The 6hσ level of FH⁹⁺ at R = 5 bohr

An electron in ℝ³ has H = −½Δ − 9/r_A − 1/r_B in atomic units, with A and B fixed 5 apart. In ξ = (r_A+r_B)/5 and η = (r_B−r_A)/5, 6hσ has axial angular momentum m = 0, no node in ξ and 5 nodes in η. We enclose the 6hσ eigenvalue E.

Bounds are rounded outwards (lower ones down, upper ones up). Gaps and percentages come from the printed numbers, unless stated otherwise.

At R = 0 the level is the 6h state of charge 10, at −25/18. The levels 1sσ, 2pσ, … differ only in η nodes and never cross. At large R the first 5 go to A's n = 1 to 5, so 6hσ ends at −9/8 on A, with n = 6 and parabolic numbers n₁ = 0, n₂ = 5.

With E = −(2/25)p², 2r_Ar_B(H−E) splits into
X = −∂(ξ²−1)∂ + p²(ξ²−1) − 50ξ on ξ > 1 and Y = −∂(1−η²)∂ + p²(1−η²) − 40η on |η| < 1.
Let α be X's lowest eigenvalue, and β Y's sixth. Both grow with p, and they cancel at the p of 6hσ. So any p and λ with α ≥ λ ≥ −β prove E ≥ −(2/25)p², and the reverse inequalities prove the reverse.

For a lower bound take p = 4.67 and λ = −46.7, and put ν = 50/2p = 2500/467 and x = 9.34(ξ−1). Expand in Laguerre functions, f = e^(−x/2) Σ cₖLₖ(x). X is the diagonal 18.68(k+1/2) − ν(ν−1) − 50, plus D†D with D = x d/dx + x/2 − 2033/467. D†D is a sum of squares that link neighbouring k. Dropping the squares that reach k ≥ 3 can only lower X + 46.7. It leaves a diagonal tail ≥ 38.7 and this form, exact in the proof and rounded here:
−17.26c₀² + 1.415c₁² + 20.10c₂² + (4.353c₀ + c₁)² + (3.353c₁ + 2c₂)².
Gaussian elimination, here and below on the exact form, gives the pivots 1.69 (c₀), 2.42 (c₁), 5.54 (c₂). Each negative one counts an eigenvalue under λ, and with no negative pivot, α ≥ −46.7.

On series Σ (2l+1)uₗPₗ(η) of Legendre polynomials, Y − 46.7 has the form Σ [(2l+1)(l²+l−86.7)uₗ² + 40(l+1)(uₗ−uₗ₊₁)² + 21.8089(l+1)(l+2)(uₗ−uₗ₊₂)²/(2l+3)]. Dropping the squares that reach l ≥ 11 leaves a tail ≥ 45.3 and this symmetric 11×11 band matrix:
l | diagonal | to l+1 | to l+2 | pivot
0 | −32.16 | −40 | −14.54 | −32.2
1 | −107.9 | −80 | −26.17 | −58.2
2 | −151.6 | −120 | −37.39 | −79.1
3 | −168.3 | −160 | −48.46 | −49.2
4 | −143.4 | −200 | −59.48 | 150
5 | −64.78 | −240 | −70.46 | −65.3
6 | 79.80 | −280 | −81.42 | 1203
7 | 302.3 | −320 | −92.37 | 378
8 | 614.8 | −360 | −103.3 | 340
9 | 915.1 | −400 | – | 329
10 | 992.6 | – | – | 97.6
With 5 negative pivots, β ≥ 46.7 and E ≥ −(2/25)(4.67)² ≥ −1.745.

For an upper bound keep every square, but set the coefficients with k ≥ 3 or l ≥ 11 to zero, which can only raise α and β. At p = 4.6, λ = −46.9 and ν = 125/23, X + 46.9 gives
−18.00c₀² + 0.3979c₁² + 18.80c₂² + (4.435c₀ + c₁)² + (3.435c₁ + 2c₂)² + (2.435c₂)²,
with pivots 1.67 (c₀), 1.39 (c₁), −5.35 (c₂), so α < −46.9. Y − 46.9 gives Σ [(2l+1)(l²+l−86.9)uₗ² + 40(l+1)(uₗ−uₗ₊₁)² + 21.16(l+1)(l+2)(uₗ−uₗ₊₂)²/(2l+3)]:
l | diagonal | to l+1 | to l+2 | pivot
0 | −32.79 | −40 | −14.11 | −32.8
1 | −109.3 | −80 | −25.39 | −60.5
2 | −154.1 | −120 | −36.27 | −82.9
3 | −171.9 | −160 | −47.02 | −55.4
4 | −148.1 | −200 | −57.71 | 123
5 | −70.51 | −240 | −68.36 | −110
6 | 73.01 | −280 | −79.00 | 790
7 | 294.5 | −320 | −89.62 | 324
8 | 605.9 | −360 | −100.2 | 261
9 | 1019 | −400 | – | 214
10 | 1547 | – | – | −26.0
With 6 negative pivots, β < 46.9 and E < −1.692.

Keeping N Laguerre and L Legendre terms, and tuning p, gives these bounds on E. The spreads are the distances between the two bounds on α, and on β, at the true p.
N | L | α spread | β spread | lower | upper | gap/(−E) | time
0 | 0 | – | – | −71.7 | none | – | 5 ms
2 | 7 | 3 | 21 | −2.89 | −1.22 | 98% | 9 ms
3 | 9 | 0.05 | 3 | −1.85 | −1.61 | 14% | 8 ms
3 | 11 | 0.05 | 0.4 | −1.733 | −1.695 | 2.2% | 8 ms
4 | 13 | 0.0004 | 0.006 | −1.70168 | −1.70112 | 0.033% | 10 ms
4 | 15 | 0.0004 | 3×10⁻⁵ | −1.701210 | −1.701176 | 0.0020% | 9 ms
5 | 15 | 2×10⁻⁷ | 3×10⁻⁵ | −1.7011860 | −1.7011831 | 0.00017% | 10 ms
5 | 17 | 2×10⁻⁷ | 8×10⁻⁸ | −1.701183332 | −1.701183308 | 1.4×10⁻⁶% | 9 ms
The first row, with no squares, solves 2p + 25/p − 625/p² = 60. With long cuts but one whole group of squares omitted, the bound is −6.38 without 40(1−η) (275% too low), −4.33 without p²(1−η²) (155% too low) and −2.67 without D†D (57% too low).

Uncertified, the eigenfunctions of X and Y for 6hσ have ⟨ξ⟩ = 1.225, ⟨ξ²⟩ = 1.543, ⟨η⟩ = −0.350 and ⟨η²⟩ = 0.561. So ⟨1/r_A⟩ = (2/5)(1.225 − 0.350)/(1.543 − 0.561) = 0.356, ⟨1/r_B⟩ = (2/5)(1.225 + 0.350)/(1.543 − 0.561) = 0.642. Their unrounded values give ⟨−½Δ⟩ = 2.15 and, by the virial theorem, dE/dR = −0.090.

Changing B's charge at R = 5, cuts that reach a gap of 0.01% before rounding give:
Z_B | p | N | L | E
0 | 3.8 | 5 | 14 | [−1.1251, −1.1249]
0.25 | 4.0 | 5 | 14 | [−1.2484, −1.2483]
0.5 | 4.2 | 5 | 14 | [−1.3883, −1.3882]
0.75 | 4.4 | 4 | 14 | [−1.5416, −1.5414]
1 | 4.6 | 4 | 14 | [−1.7013, −1.7011]
1.25 | 4.8 | 4 | 14 | [−1.8606, −1.8604]
1.5 | 5.0 | 4 | 14 | [−2.0163, −2.0161]